A ground-state bootstrap for a spin-½ chain of period two with XXZ, ZIZ and ZZ terms

Each cell n ∈ ℤ has two spins ½, with Pauli matrices (Xₙ, Yₙ, Zₙ) and (X′ₙ, Y′ₙ, Z′ₙ), and

H = Σₙ [−X′ₙXₙ₊₁Z′ₙ₊₁ − Z′ₙZ′ₙ₊₁ − 2 ZₙZ′ₙ].

Without a trial state, bound ⟨X′ₙXₙ₊₁Z′ₙ₊₁⟩ and the energy per cell, e, in every translation-invariant ground state.

Bounds are rounded outwards (lower ones down, upper ones up). Widths and percentages come from the printed bounds.

A ground state is stationary and no local operator A can lower its energy, so ⟨[H, A]⟩ = 0 and ⟨A†[H, A]⟩ ≥ 0. For example,

[H, Xₙ] = 2i(−2YₙZ′ₙ),
[H, Zₙ] = 2i(X′ₙ₋₁YₙZ′ₙ),
[H, X′ₙ] = 2i(−2ZₙY′ₙ − Z′ₙ₋₁Y′ₙ − Y′ₙZ′ₙ₊₁ − X′ₙ₋₁XₙY′ₙ),
[H, Z′ₙ] = 2i(Y′ₙXₙ₊₁Z′ₙ₊₁).

A semidefinite program over locally translation-invariant density matrices on five spins (ordered 1, 1′, 2, …) gives only ⟨X′ₙXₙ₊₁Z′ₙ₊₁⟩ ≥ −1. Each line adds one equation, or the real part of one inequality, rescaled and with its strings translated to the origin. It was picked for its gain and brevity, from up to 12 violated ones tried at that step. Its value at the previous optimum and the program's new bound follow.
- A = Z₁Z′₁: ⟨X′₁X₂Z′₂⟩ ≥ 0 (was −1.00), and now ⟨X′ₙXₙ₊₁Z′ₙ₊₁⟩ ≥ −0.001.
- A = X₁ + iY₁Z′₁: ⟨2Z₁Z′₁ + X′₁X₂Z′₂⟩ ≥ 2 (was 0.00), and still ⟨X′ₙXₙ₊₁Z′ₙ₊₁⟩ ≥ −0.001.
- A = X′₁Y₂: ⟨Z₁Z′₁ + 2Z₁Y′₁Y₂ − 2X′₁X₂Z′₂ + Y′₁Y₂Z′₂ + Z′₁Y′₂Y₃ + X′₁X₂Y′₂Y₃⟩ = 0 (was 1.00), and now ⟨X′ₙXₙ₊₁Z′ₙ₊₁⟩ ≥ 0.076.
- A = 2Z′₁ + 2Z₂ + X′₁X₂: ⟨2Z₁Z′₁ − 4Z₁X′₁X₂ + 4Z₁Y′₁Y₂ + 3X′₁X₂Z′₂ − 2Y′₁Y₂Z′₂ − 2Z′₁X′₂X₃ + 2Z′₁Y′₂Y₃ − 2X′₁X₂X′₂X₃ + 2X′₁X₂Y′₂Y₃⟩ ≥ 0 (was −0.38), and now ⟨X′ₙXₙ₊₁Z′ₙ₊₁⟩ ≥ 0.080.

Starting afresh from ⟨X′ₙXₙ₊₁Z′ₙ₊₁⟩ ≤ 1:
- A = 2X₁ + iY₁Z′₁: ⟨5Z₁Z′₁ + X′₁X₂Z′₂⟩ ≥ 4 (was 1.00), and now ⟨X′ₙXₙ₊₁Z′ₙ₊₁⟩ ≤ 0.720.
- A = X′₁Y₂: ⟨Z₁Z′₁ + 2Z₁Y′₁Y₂ − 2X′₁X₂Z′₂ + Y′₁Y₂Z′₂ + Z′₁Y′₂Y₃ + X′₁X₂Y′₂Y₃⟩ = 0 (was −1.62), and now ⟨X′ₙXₙ₊₁Z′ₙ₊₁⟩ ≤ 0.661.
- A = Y₁X′₁: ⟨Z′₁Z′₂⟩ ≥ 0 (was −0.58), and now ⟨X′ₙXₙ₊₁Z′ₙ₊₁⟩ ≤ 0.611.
- A = Y₁ − iX₁Z′₁: ⟨2Z₁Z′₁ + X′₁X₂Z′₂⟩ ≥ 2 (was 1.97), and now ⟨X′ₙXₙ₊₁Z′ₙ₊₁⟩ ≤ 0.584.

Starting afresh from e ≤ 3.112:
- A = 3Y′₁ − iZ₁X′₁: ⟨10Z₁Z′₁ − 3Z′₁Z₂ + 10Z′₁Z′₂ − 3Z₁Z′₂ + 9X′₁X₂Z′₂⟩ ≥ 6 (was −27.21), and now e ≤ 1.001.
- A = X₁ + iY₁Z′₁: ⟨2Z₁Z′₁ + X′₁X₂Z′₂⟩ ≥ 2 (was −2.00), and now e ≤ −0.999.
- A = Y₁X′₁: ⟨Z′₁Z′₂⟩ ≥ 0 (was −1.00), and now e ≤ −1.999.

The state may be averaged over complex conjugation and over the Pauli strings that commute with H, which settles many equations. With the remaining ones that fit the window (for single strings A within it), and the inequalities of all A on k adjacent spins, the bounds are as follows. Widths are those of e, relative to the estimate |e| ≈ 3.08167 from the trial state below.

spins | k | equations | ⟨X′ₙXₙ₊₁Z′ₙ₊₁⟩ | e | width / |e| | time
4 | 1 | 0 | −0.001 to 1 | −3.163 to 0.001 | 103% | 0.07 s
5 | 2 | 2 | 0.150 to 0.512 | −3.108 to −2.011 | 36% | 0.1 s
6 | 3 | 6 | 0.158 to 0.254 | −3.083 to −2.072 | 33% | 0.3 s
7 | 4 | 24 | 0.152 to 0.213 (unconverged) | −3.100 to −2.430 (unconverged) | 22% | 5 s

A matrix-product state of bond dimension 8 has ⟨X′ₙXₙ₊₁Z′ₙ₊₁⟩ = 0.1602 and proves e ≤ −3.08167. On seven spins:

conditions | ⟨X′ₙXₙ₊₁Z′ₙ₊₁⟩
equations only | −0.708 to 0.708
equations, k = 1 | −0.001 to 0.708
equations, k = 2 | 0.150 to 0.318
equations, k = 3 | 0.158 to 0.243
equations, k = 4 | 0.152 to 0.213 (unconverged)
e ≤ −3.08167 only | 0.149 to 0.176
equations, k = 4, e ≤ −3.08167 | 0.1570 to 0.1628 (unconverged)

Without a trial state, the best bounds are 0.158 ≤ ⟨X′ₙXₙ₊₁Z′ₙ₊₁⟩ ≤ 0.213 and −3.083 ≤ e ≤ −2.430. They come from the first table's row for seven spins, except for the lower bound on ⟨X′ₙXₙ₊₁Z′ₙ₊₁⟩ and the lower bound on e, from the first table's row for six spins. The programs' certificates are not printed.